A moment hierarchy for spins 1 on a ring of 17 with third-neighbour bonds

All 17 sites have spin s = 1. H = Σ J Sᵢ·Sⱼ over 34 bonds:
J = 2 on 1–4, 1–15, 2–5, 2–16, 3–6, 3–17, 4–7, 5–8, 6–9, 7–10, 8–11, 9–12, 10–13, 11–14, 12–15, 13–16, 14–17
J = 1 on the path 1–2–…–17, 1–17
It has 1.3×10⁸ states and 34 site symmetries. Enclose its ground-state energy E₀.

Bounds are rounded outwards (lower ones down, upper ones up), and μ is rounded up. Gaps and percentages come from the printed bounds.

Luttinger–Tisza. The matrix J has det(x − J) = (x − 6)(x⁸ + 3x⁷ − 29x⁶ − 60x⁵ + 229x⁴ + 390x³ − 422x² − 962x − 409)². Its lowest eigenvalue is about −5.3668 (2-fold), so J + μ ⪰ 0 for μ = 5.367. Then H + ½Σ μSᵢ² is a sum of squares, and E₀ ≥ −½Σ μ s(s+1) = −½(17×5.367×2) ≥ −91.239. With s² instead, unentangled states have ⟨H⟩ ≥ −45.620.

Or split H into solvable pieces and their symmetry images, and add up the minima. S(A) sums the spins on the sites A:
  0.5 S₁·S(2,4,15) ≥ −0.5×1×(3 + 1) = −2 [34 images]
Pairs in several pieces get their full J: 2×0.5 = 1 on 1–2; 4×0.5 = 2 on 1–4 (and pairs equivalent by symmetry). So E₀ ≥ −34×2 = −68. Luttinger–Tisza's optimum would make 0.5 S₁·S(2,4,15) ≈ −2.68, below its minimum.

From above, couple spins of sizes a and b to c (a ⊗ b → c), step by step. In a coupled state Sᵢ acts as gᵢS(A) (projection theorem), with g = 1 at first. Joining A to B adds the energy K times the product S(A)·S(B), where K = Σ J gᵢgⱼ over the bonds between them:
  Align S(2,4,17) to 3: g = 1/3.
  Align S(3,5,7) to 3: g = 1/3.
  Align S(6,8,10) to 3: g = 1/3.
  Align S(9,11) to 2: g = 1/2.
  Align S(14,16) to 2: g = 1/2.
  S₁₃ with S(14,16), 1 ⊗ 2 → 1: product (2 − 2 − 6)/2 = −3, K = 1×(1/2) + 2×(1/2) = 1.5, energy −4.5; g scales by (2 − 3)/2 = −1/2 and 3/2.
  S₁ with S(13,14,16), 1 ⊗ 1 → 2: product (6 − 2 − 2)/2 = 1, K = 0, energy 0; g scales by 1/2 and 1/2.
  S(1,13,14,16) with S₁₅, 2 ⊗ 1 → 1: product (2 − 6 − 2)/2 = −3, K = 2×(1/2) + 2×1×(3/8) = 1.75, energy −5.25; g scales by (6 − 3)/2 = 3/2 and −1/2.
  S(1,13,14,15,16) with S(2,4,17), 1 ⊗ 3 → 2: product (6 − 2 − 12)/2 = −4, K = 2×1×(1/3)×(3/4) + 2×(1/3)×(3/4) + 2×2×(1/3)×(9/16) + 1×(1/3)×(9/16) = 1.9375, energy −7.75; g scales by (2 − 4)/6 = −1/3 and 4/3.
  S(9,11) with S₁₂, 2 ⊗ 1 → 1: product (2 − 6 − 2)/2 = −3, K = 2×(1/2) + 1×(1/2) = 1.5, energy −4.5; g scales by (6 − 3)/2 = 3/2 and −1/2.
  S(6,8,10) with S(9,11,12), 3 ⊗ 1 → 2: product (6 − 12 − 2)/2 = −4, K = 2×2×(1/3)×(3/4) + 3×1×(1/3)×(3/4) = 1.75, energy −7; g scales by (12 − 4)/6 = 4/3 and −1/3.
  S(1,2,4,13…17) with S(6,8…12), 2 ⊗ 2 → 4: product (20 − 6 − 6)/2 = 4, K = 2×(1/8)×(4/9) + 1×(1/8)×(1/6) + 2×(−1/4)×(−3/16) + 2×(1/6)×(1/6) = 9/32, energy 1.125; g scales by 1/2 and 1/2.
  S(1,2,4,6,8…17) with S(3,5,7), 4 ⊗ 3 → 1: product (2 − 20 − 12)/2 = −15, K = 6×1×(2/9)×(1/3) + 6×2×(2/9)×(1/3) = 4/3, energy −20.
So E₀ ≤ −2×4.5 − 5.25 − 7.75 − 7 + 1.125 − 20 = −47.875, with S = 1.

Matrix-product states of spin 0 keeping 10, 30, 100 and 300 multiplets (10 s) certify E₀ ≤ −55.407, −56.940, −57.186 and −57.197. From below, minimize ⟨H⟩ over moments that obey ⟨O†O⟩ ≥ 0 for O in a growing span of operators, and two commutator conditions that any ground state meets. Quadratics are Sᵢ·Sⱼ, Sᵢ×Sⱼ and the symmetric traceless tensors SᵢᵃSⱼᵇ (also with i = j). Gaps are relative to the best trial energy, −57.197:
  the identity and the 17 spins, which is Luttinger–Tisza with the best μ (8 moments, <0.1 s): E₀ ≥ −91.236, gap 60%
  + quadratics on the 34 bonds (93 moments, 0.1 s): E₀ ≥ −59.549, gap 4.1%
  + quadratics on 85 pairs within distance 2 (282 moments, 0.3 s): E₀ ≥ −59.051, gap 3.2%
  + quadratics on all 136 pairs (332 moments, 0.6 s): E₀ ≥ −58.780, gap 2.8%
  + ⟨[H, Sᵢ·Sⱼ×Sₖ]⟩ = 0 (332 moments, 0.6 s): E₀ ≥ −58.726, gap 2.7%
  + ⟨[O†, [H, O]]⟩ ≥ 0 (332 moments, 2 s): E₀ ≥ −58.382, gap 2.1%
  + Sᵢ(Sⱼ·Sₖ) and Sᵢ·Sⱼ×Sₖ on connected sites (2349 moments, 18 s): E₀ ≥ −57.465, gap 0.47%
So −3.3803 ≤ E₀/17 ≤ −3.3645. Entanglement gains at least −45.62 + 57.197 = 11.577, and the enclosure's width, 0.268, is 2.3% of that.

The quadratics gain 32.456 in reaching −58.780. That bound falls to −61.481 (8% of the gain lost) without Sᵢ·Sⱼ, falls to −71.624 (40% of the gain lost) without Sᵢ×Sⱼ and falls to −58.845 (under 1% of the gain lost) without the tensors.

Uncertified mean ⟨Sᵢ·Sⱼ⟩ in the last relaxation (trial state in brackets), for 119 of the 136 pairs:
  distance 1: −1.064 (−1.077) on 17 pairs like 1–2, −1.158 (−1.144) on 17 pairs like 1–4
  distance 2: 0.843 (0.850) on 17 pairs like 1–3, 0.667 (0.669) on 17 pairs like 1–5, 0.435 (0.425) on 17 pairs like 1–7
  distance 3: −0.528 (−0.536) on 17 pairs like 1–6, −0.247 (−0.248) on 17 pairs like 1–8
The pieces' gap of 19% arises as the trial state's unrounded correlations give 0.5 S₁·S(2,4,15) ≈ −1.68 against −2.

With ⟨H⟩ at most the trial energy, quadratics and commutators certify that in any ground state ⟨Sᵢ·Sⱼ⟩, averaged over the 17 pairs like 1–2, is in [−1.168, −0.854], out of [−2, 1]. Likewise S(S+1) ≤ 3.8, so the total spin is at most 1.